A ground-state bootstrap for a spin-½ chain with XIZ, XYY and X terms

Each site n ∈ ℤ has a spin ½, with Pauli matrices Xₙ, Yₙ, Zₙ, and

H = Σₙ [−XₙZₙ₊₂ − XₙYₙ₊₁Yₙ₊₂ − 0.25 Xₙ].

Without a trial state, bound ⟨Zₙ⟩ and the energy per site, e, in every translation-invariant ground state.

Bounds are rounded outwards (lower ones down, upper ones up). Widths and percentages come from the printed bounds.

A ground state is stationary and no local operator A can lower its energy, so ⟨[H, A]⟩ = 0 and ⟨A†[H, A]⟩ ≥ 0. Here

[H, Xₙ] = 2i(−Xₙ₋₂Yₙ + Xₙ₋₂Yₙ₋₁Zₙ + Xₙ₋₁ZₙYₙ₊₁),
[H, Yₙ] = 2i(−0.25Zₙ + Xₙ₋₂Xₙ − ZₙZₙ₊₂ − ZₙYₙ₊₁Yₙ₊₂),
[H, Zₙ] = 2i(0.25Yₙ + YₙZₙ₊₂ − Xₙ₋₂Yₙ₋₁Xₙ − Xₙ₋₁XₙYₙ₊₁ + YₙYₙ₊₁Yₙ₊₂).

A semidefinite program over locally translation-invariant density matrices on four spins gives only ⟨Zₙ⟩ ≥ −1. Each line adds one equation, or the real part of one inequality, rescaled and with its strings translated to the origin. It was picked for its gain and brevity, from up to 12 violated ones tried at that step. Its value at the previous optimum and the program's new bound follow.
- A = Y₁: ⟨Z₁ − 4X₁X₃ + 4Z₁Z₃ + 4Z₁Y₂Y₃⟩ = 0 (was 3.00), and now ⟨Zₙ⟩ ≥ −0.882.
- A = 2Y₁ + iX₁X₂ + 2iZ₁Z₂: ⟨3X₁ − 2Z₁ − 8Z₁Z₂ + 18X₁Z₃ + 4X₁X₄ + 14X₁Y₂Y₃ − 4Y₁Z₂Y₃ − 4X₁Y₂Y₄⟩ ≥ 0 (was −7.32), and now ⟨Zₙ⟩ ≥ −0.853.
- A = X₁Y₂: ⟨3X₁Z₂ + 4X₁X₂X₃ − 4X₁Z₂Z₄ − 4X₁Y₃Y₄ + 4X₁Y₂Z₃Y₄ − 4X₁Z₂Y₃Y₄⟩ = 0 (was 2.77), and now ⟨Zₙ⟩ ≥ −0.834.
- A = 2Y₁ + iZ₁X₂ + 2iZ₁Z₂: ⟨9X₁ − 10Z₁ − 16X₁Z₂ − 32Z₁Z₂ − 8X₁X₃ + 72X₁Z₃ − 8Z₁Z₃ + 52X₁Y₂Y₃ − 8Z₁Y₂Y₃⟩ ≥ 0 (was −8.80), and now ⟨Zₙ⟩ ≥ −0.810.

Starting afresh from ⟨Zₙ⟩ ≤ 1:
- A = Y₁: ⟨Z₁ − 4X₁X₃ + 4Z₁Z₃ + 4Z₁Y₂Y₃⟩ = 0 (was 5.00), and now ⟨Zₙ⟩ ≤ 0.775.
- A = Y₁Z₂: ⟨Y₁Y₂ − Z₁Z₂ − 4X₁X₃ − 4Z₁Z₂Z₃ + 4Y₁Y₂Z₄ + 4X₁X₃Z₄ + 4Y₁Y₂Y₃Y₄⟩ = 0 (was −5.74), and now ⟨Zₙ⟩ ≤ 0.658.
- A = Y₂ + iZ₂: ⟨X₁ − 4Z₁ − 4Y₁Y₂ + 6X₁Z₃ + 8X₁Y₂Y₃⟩ ≥ 1 (was −1.98), and now ⟨Zₙ⟩ ≤ 0.646.
- A = 2Y₁ + 2iZ₁ + iZ₁X₂: ⟨5X₁ − 32Z₁ + 4X₁X₂ − 16X₁Z₂ − 32Y₁Y₂ + 56X₁Z₃ + 16X₁X₂Z₃ + 68X₁Y₂Y₃ + 16X₁Y₂Y₃X₄⟩ ≥ 8 (was 3.95), and now ⟨Zₙ⟩ ≤ 0.642.

Starting afresh from e ≤ 1.200:
- A = Z₂ − 2Y₁Y₂: ⟨9X₁ + 2Z₁X₂ + 76X₁Z₃ + 52X₁Y₂Y₃ + 8Z₁X₂Z₃ − 8X₁X₃X₄⟩ ≥ 0 (was −85.56), and now e ≤ 0.324.
- A = 2Z₁ − Z₂ − iX₁Y₂: ⟨3X₁ + 4X₁Z₃ + X₁Z₄ + 2X₁X₂X₃ + 9X₁Y₂Y₃ − X₁Z₂Z₃ − 2Y₁X₂Y₃ + 2X₁Y₂Y₄ + X₁Y₃Y₄⟩ ≥ 0 (was −6.16), and now e ≤ 0.219.
- A = Z₁ + 2Z₂: ⟨5X₁ + 20X₁Z₃ − 16X₁X₂X₃ + 60X₁Y₂Y₃ + 16Y₁X₂Y₃⟩ ≥ 0 (was −27.60), and now e ≤ 0.155.

The state may be averaged over complex conjugation and over the Pauli strings that commute with H, which settles many equations. With the remaining ones that fit the window (for single strings A within it), and the inequalities of all A on k adjacent spins, the bounds are as follows. Widths are those of e, relative to the estimate |e| ≈ 0.92898 from the trial state below.

spins | k | equations | ⟨Zₙ⟩ | e | width / |e| | time
3 | 1 | 1 | −0.867 to 0.781 | −1.432 to 0.001 | 154% | 0.07 s
4 | 2 | 5 | −0.755 to 0.612 | −1.198 to 0.001 | 129% | 0.2 s
5 | 3 | 22 | −0.578 to 0.546 | −0.9608 to −0.548 | 44% | 2 s
6 | 3 | 92 | −0.542 to 0.515 | −0.946 to −0.552 | 42% | 26 s

A matrix-product state of bond dimension 32 has ⟨Zₙ⟩ = 0.4721 and proves e ≤ −0.92898. On five spins:

conditions | ⟨Zₙ⟩
equations only | −0.635 to 0.580
equations, k = 1 | −0.632 to 0.576
equations, k = 2 | −0.627 to 0.569
equations, k = 3 | −0.578 to 0.546
e ≤ −0.92898 only | −0.005 to 0.590
equations, k = 3, e ≤ −0.92898 | 0.038 to 0.507

The interval from commutators, of width 1.124, is 1.9 times wider than the one from the trial energy, of width 0.595. On five spins positivity alone gives e ≥ −0.9686, and commutators raise that to −0.9608, closing about 20% of its gap to −0.92898. Without a trial state, the best bounds are −0.542 ≤ ⟨Zₙ⟩ ≤ 0.515 and −0.946 ≤ e ≤ −0.552. They come from the first table's row for six spins. The programs' certificates are not printed.